Making a bootstrap see the offset charge of a Cooper-pair box with Josephson energy −cos φ + cos 2φ

An island has H = 4(n − g)² + V in units of e²/2C, with V = −cos φ + cos 2φ and offset charge g = 0.5. The phase has period 2π, and n = −i d/dφ counts Cooper pairs, with no cut-off. Bound the ground energy E₀.

Bounds, including those on the charging energy, ε and the shift, are rounded outwards (lower ones down, upper ones up). Gaps and percentages come from the printed numbers.

The charging energy is 4n² − 4n + 1. With u = exp(iφ), n − g has the same commutators as n, so squares alone can't prove more than the ground energy at g = 0. But charges are integers, which makes P = n(n − 1) nonnegative.

Subtracting
  3.3n(n − 1)
leaves the charging energy 0.7n² − 0.7n + 1, which is at least 0.825 for all real n. Its offset can only raise the energy, so E₀ ≥ 0.825 + min ε, where ε is the local energy of any exp F under 0.7n² + V. Take
  F = 0.52 cos φ − 0.27 cos 2φ
  ∂F = −0.52 sin φ + 0.54 sin 2φ
  ε = −0.1967 − 0.43944 cos φ + 0.33864 cos 2φ − 0.19656 cos 3φ + 0.10206 cos 4φ
A sum of squares proves ε ≥ −0.48, so E₀ ≥ 0.345. On the charge states −2, 0, 1, 3,
  H = [25, 0.5, 0, 0; 0.5, 1, −0.5, 0; 0, −0.5, 1, 0.5; 0, 0, 0.5, 25],
and the vector (−0.02, 1, 1, −0.02) gives E₀ ≤ 0.48981.

Level L imposes ⟨O†O⟩ ≥ 0 on products of up to L of V's exponentials, or up to L − 1 and one charge, and ⟨O†PO⟩ ≥ 0 on products of up to L − 1. The duals are checked exactly. The gap is the distance to the best upper bound, relative to the shift E₀(g) − E₀(0) ≈ 0.623.

L | free moments | lower bound without P | with P | gap | seconds
1 | 8 | −0.21 | 0.35 | 0.22 | 0.01
2 | 20 | −0.13325 | 0.489685 | 1.6×10⁻⁴ | 0.02
3 | 32 | −0.13291989 | 0.48978470 | 9.6×10⁻⁸ | 0.05

A trial state with |n| ≤ 30 gives E₀ ≤ 0.48978476. At g = 0, the last bound without P and a similar trial state put E₀(0) in [−0.13291989, −0.13291925], so the shift lies in [0.62270395, 0.62270465].

kept at level 2 (selected cases) | lower bound | part of the full gain
no P | −0.1333 | 0%
only ⟨P⟩ ≥ 0 | 0.4180 | 88.5%
everything | 0.4896 | 100%

The last optimum without P has ⟨n⟩ = g and ⟨n(n − 1)⟩ = −0.22, which no integer charge allows.

As the offset varies:

g | E₀, from level 2 and a trial state
0.1 | [−0.09763, −0.09700]
0.2 | [0.00791, 0.00884]
0.3 | [0.1748, 0.1764]
0.4 | [0.3738, 0.3754]